Charge transfer with four strictly correlated electrons on 9 sites of a face-centred cubic lattice

A finite lattice model has four electrons, at most one per site. With coordinates in units of 1/√2, the sites are A (2,1,0), B (1,1,1), C (1,0,2), D (0,1,2), E (2,1,2), F (1,2,2), G (2,3,2), H (1,1,3), J (2,2,3). The Coulomb pair energy 100/r is rounded to w = 100, 71, 58, 50, 45 at squared distances r² = 1, 2, 3, 4, 5. For 0 ≤ x ≤ 0.5 the mean occupations are ρ = A 0.2 + x, B 0.5, C 0.2 + x, D 0.4, E 0.5 − x, F 1 − x, G 0.4, H 0.4, J 0.4. A plan is a mixture of configurations (lists of occupied sites) with these means, and V(x) is the least mean repulsion of any plan.

The pair energies are
    B   C   D   E   F   G   H   J
A 100  58  50  71  58  50  45  45
B     100 100 100 100  58  71  58
C         100 100  71  45 100  58
D              71 100  50 100  58
E                 100  71 100 100
F                     100 100 100
G                          58 100
H                             100

Lower bounds. For a potential u on the sites, let c be the least of repulsion minus summed u over the 126 configurations. Averaging over a plan gives V(x) ≥ c + Σ u_i ρ_i(x), a line of slope u_A + u_C − u_E − u_F. Each u below is optimal at the stated x, and a configuration that attains c is in brackets.
1. At x = 0, u = (0, 97, 76, 89, 126, 155, 42, 113, 79) has c = 390 − 310 = 80 (ACFJ) and Σuρ = 410.9 − 205x, so V ≥ 490.9 − 205x.
2. At x = 0.5, u = (16, 108, 66, 71, 79, 92, 0, 66, 24) has c = 411 − 219 = 192 (ABDJ) and Σuρ = 266.3 − 89x, so V ≥ 458.3 − 89x.
3. Lines 1 and 2 cross at x ≈ 0.28, where u = (0, 97, 84, 89, 110, 139, 42, 97, 55) has c = 432 − 320 = 112 (ACFH) and Σuρ = 372.5 − 165x, so V ≥ 484.5 − 165x.
4. Lines 1 and 3 cross at x = 0.16, where u = (0, 97, 68, 89, 110, 139, 42, 97, 71) has c = 390 − 278 = 112 (ACFJ) and Σuρ = 375.7 − 181x, so V ≥ 487.7 − 181x.
5. Lines 2 and 3 cross at x ≈ 0.34, where u = (0, 97, 55, 60, 81, 110, 13, 68, 26) has c = 474 − 275 = 199 (ABFH) and Σuρ = 276.8 − 136x, so V ≥ 475.8 − 136x.
6. Lines 1 and 4 cross at x ≈ 0.13, where u = (0, 97, 68, 89, 118, 147, 42, 105, 79) has c = 390 − 294 = 96 (ACFJ) and Σuρ = 394.1 − 197x, so V ≥ 490.1 − 197x.
7. Lines 2 and 5 cross at x ≈ 0.37, where u = (0, 97, 55, 60, 68, 97, 0, 55, 13) has c = 474 − 249 = 225 (ABFH) and Σuρ = 241.7 − 110x, so V ≥ 466.7 − 110x.

Upper bounds. At both ends, and wherever the highest line changes, a plan attains it:
x = 0: 0.3 BFGH + 0.2 BCFJ + 0.2 DEFJ + 0.1 ADEF + 0.1 AEFH + 0.1 DEFG costs 0.3·487 + 0.2·487 + 0.2·529 + 0.1·450 + 0.1·474 + 0.1·492 = 490.9.
Lines 1 and 6, x = 0.8/8 = 0.1: 0.3 BFGH + 0.2 ADEF + 0.2 BCFJ + 0.1 ACFJ + 0.1 DEFJ + 0.1 DEGH costs 0.3·487 + 0.2·450 + 0.2·487 + 0.1·390 + 0.1·529 + 0.1·450 = 470.4.
Lines 6 and 4, x = 2.4/16 = 0.15: 0.25 BCFJ + 0.25 BFGH + 0.2 ADEF + 0.15 DEGH + 0.1 ACFJ + 0.05 ADFJ costs 0.25·487 + 0.25·487 + 0.2·450 + 0.15·450 + 0.1·390 + 0.05·411 = 460.55.
Lines 4 and 3, x = 3.2/16 = 0.2: 0.2 ACFJ + 0.2 ADEF + 0.2 BCFJ + 0.2 BFGH + 0.1 BDGH + 0.1 DEGH costs 0.2·390 + 0.2·450 + 0.2·487 + 0.2·487 + 0.1·437 + 0.1·450 = 451.5.
Lines 3 and 5, x = 8.7/29 = 0.3: 0.3 ACFJ + 0.2 BDGH + 0.1 ACFH + 0.1 ADEF + 0.1 BCFJ + 0.1 BDEG + 0.1 BFGH costs 0.3·390 + 0.2·437 + 0.1·432 + 0.1·450 + 0.1·487 + 0.1·450 + 0.1·487 = 435.
Lines 5 and 7, x = 9.1/26 = 0.35: 0.35 ACFJ + 0.25 BDGH + 0.1 ACFH + 0.1 BDEG + 0.05 ABFH + 0.05 ADEF + 0.05 BCFG + 0.05 BCFJ costs 0.35·390 + 0.25·437 + 0.1·432 + 0.1·450 + 0.05·474 + 0.05·450 + 0.05·474 + 0.05·487 = 428.2.
Lines 7 and 2, x = 8.4/21 = 0.4: 0.4 ACFJ + 0.2 BDGH + 0.1 ABFH + 0.1 ACDF + 0.1 BCGH + 0.1 BDEG costs 0.4·390 + 0.2·437 + 0.1·474 + 0.1·437 + 0.1·432 + 0.1·450 = 422.7.
x = 0.5: 0.3 ACFJ + 0.2 ACDF + 0.2 BCGH + 0.1 ABDJ + 0.1 ABGH + 0.1 BDGH costs 0.3·390 + 0.2·437 + 0.2·432 + 0.1·411 + 0.1·382 + 0.1·437 = 413.8.
Mixing neighbouring plans attains it in between, so V is exact throughout. Its greatest sag below its end-to-end chord is 9.64, and relative to that the largest gap was 50% with 2 lines, 13% with 3 or 4 and 6.0% with 5 or 6.

At a kink two potentials are optimal, so their difference stops a combination of counts n from fluctuating:
x | slope | in every optimal plan
0.1 | −205 → −197 | n(CEFH) = 2
0.15 | −197 → −181 | n(EFHJ) = 2
0.2 | −181 → −165 | n(C) − n(J) = 0
0.3 | −165 → −136 | n(AB) = 1
0.35 | −136 → −110 | n(ABCD) = 2
0.4 | −110 → −89 | 5n(A) − 11n(G) − 16n(F) = −11, and also n(AG) = 1
For any bias b between −165 and −136, V(x) − bx is least at x = 0.3.